Umbrella motion of carbonyl chloride fluoride

Let x measure the pyramidal distortion at C in carbonyl chloride fluoride (SMILES O=C(F)Cl), as mass-weighted distance from planarity along a relaxed path, in units of 1 √u Å. In cm⁻¹, on the whole line,

H = −16.9 d²/dx² + V, V = 6910x² − 230x⁴ + 20x⁶.

V was fitted to MP2/def2-TZVPP energies for |x| ≤ 1.4 (rms error 2 cm⁻¹); the rounded numbers define H. Bound the lowest even and odd levels, E₀ and E₁, and their difference δ. All claims are about this model, not about experiment.

Bounds, including derived ones and any figure marked "at most", are rounded outwards (lower ones down, upper ones up). Widths, ratios and the percentage come from the printed numbers.

V has a single minimum, at x = 0, with harmonic quantum 683.5. A tangent to V as a function of x² is an oscillator that lies under it:

V ≈ −0.13 + 6248.77x² + (0.004 + 20x²)(x² − 5.7501)².

Dropping the last term gives E₀ ≥ 324.8, from −0.13 + √(16.9·6248.77). That falls short of the best upper bound below by 4.8% of the zero-point energy, 341.3. The tangent at x² = 5.751 gives E₁ ≥ 973.5, from −1.32 + 3√(16.9·6248.98).

Bazley and Fox keep part of what was dropped: R² ≥ RPR for any projector P. For that take

V = −67.28 + 6260.4x² + (2 + 20x²)(x² − 5.8)².

Its oscillator has states |n⟩ at −67.28 + 325.270(2n + 1), and R = x² − 5.8 has ⟨n|R|n⟩ = 0.02598(2n + 1) − 5.8 and ⟨n + 2|R|n⟩ = 0.02598√((n + 1)(n + 2)). The rest of V is 2R² + 20(xR)². With P on the first N states of a given parity (in the last square, on x times those), only finitely many levels move. For N = 1, R|0⟩ = −5.774|0⟩ + 0.03674|2⟩ and xR|1⟩ = −0.9223|0⟩ − 1.287|2⟩ + 0.02051|4⟩, so the even block is

[341.7, 23.3, −0.4; 23.3, 1592.2, −0.5; −0.4, −0.5, 2860.2],

with lowest eigenvalue at least 341.2; the first unmoved even level is 4161. The smaller of the two bounds E₀, and is already above the tangent bound. Upper ends in the table are Ritz values in the same N + 2 states.

N | E₀ | E₁ | δ | width/final δ | time
1 | [341.246, 341.311] | [1022.86, 1023.11] | [681.54, 681.87] | 0.00048 | 7 ms
2 | [341.31078, 341.31090] | [1023.10082, 1023.10142] | [681.78992, 681.79064] | 1.1×10⁻⁶ | 8 ms
3 | [341.31089357, 341.31089384] | [1023.1014097, 1023.1014117] | [681.79051, 681.79052] | 1.5×10⁻⁸ | 9 ms
4 | [341.310893833, 341.310893835] | [1023.10141160, 1023.10141162] | [681.79051, 681.79052] | 1.5×10⁻⁸ | 10 ms

The two brackets separate at N = 1. At N = 2 the lower bound on E₀ is off by at most 0.00012 and the upper one by at most 6.2×10⁻⁶. The last row also gives E₂ in [1703.2422, 1703.2423] and E₃ in [2381.7593, 2381.7594]. So the fundamental of carbonyl chloride fluoride is 0.9975 times the harmonic one, and the next spacing, in [680.14078, 680.14089], is provably smaller than δ.

With the same V and other masses, and R chosen afresh for each:

change | kinetic coefficient | N | E₀ | δ | lower end/681.79051
half the mass | 33.8 | 4 | [482.444, 482.445] | [963.23, 963.24] | 1.41
a quarter of the mass | 67.6 | 4 | [681.798, 681.799] | [1360.3, 1360.4] | 2.00

Gaps and ratios use the printed bounds unless stated. Intermediate decimals and uncertified values are each rounded from full precision. The final bounds are the row N = 4, and the worked block is the row N = 1.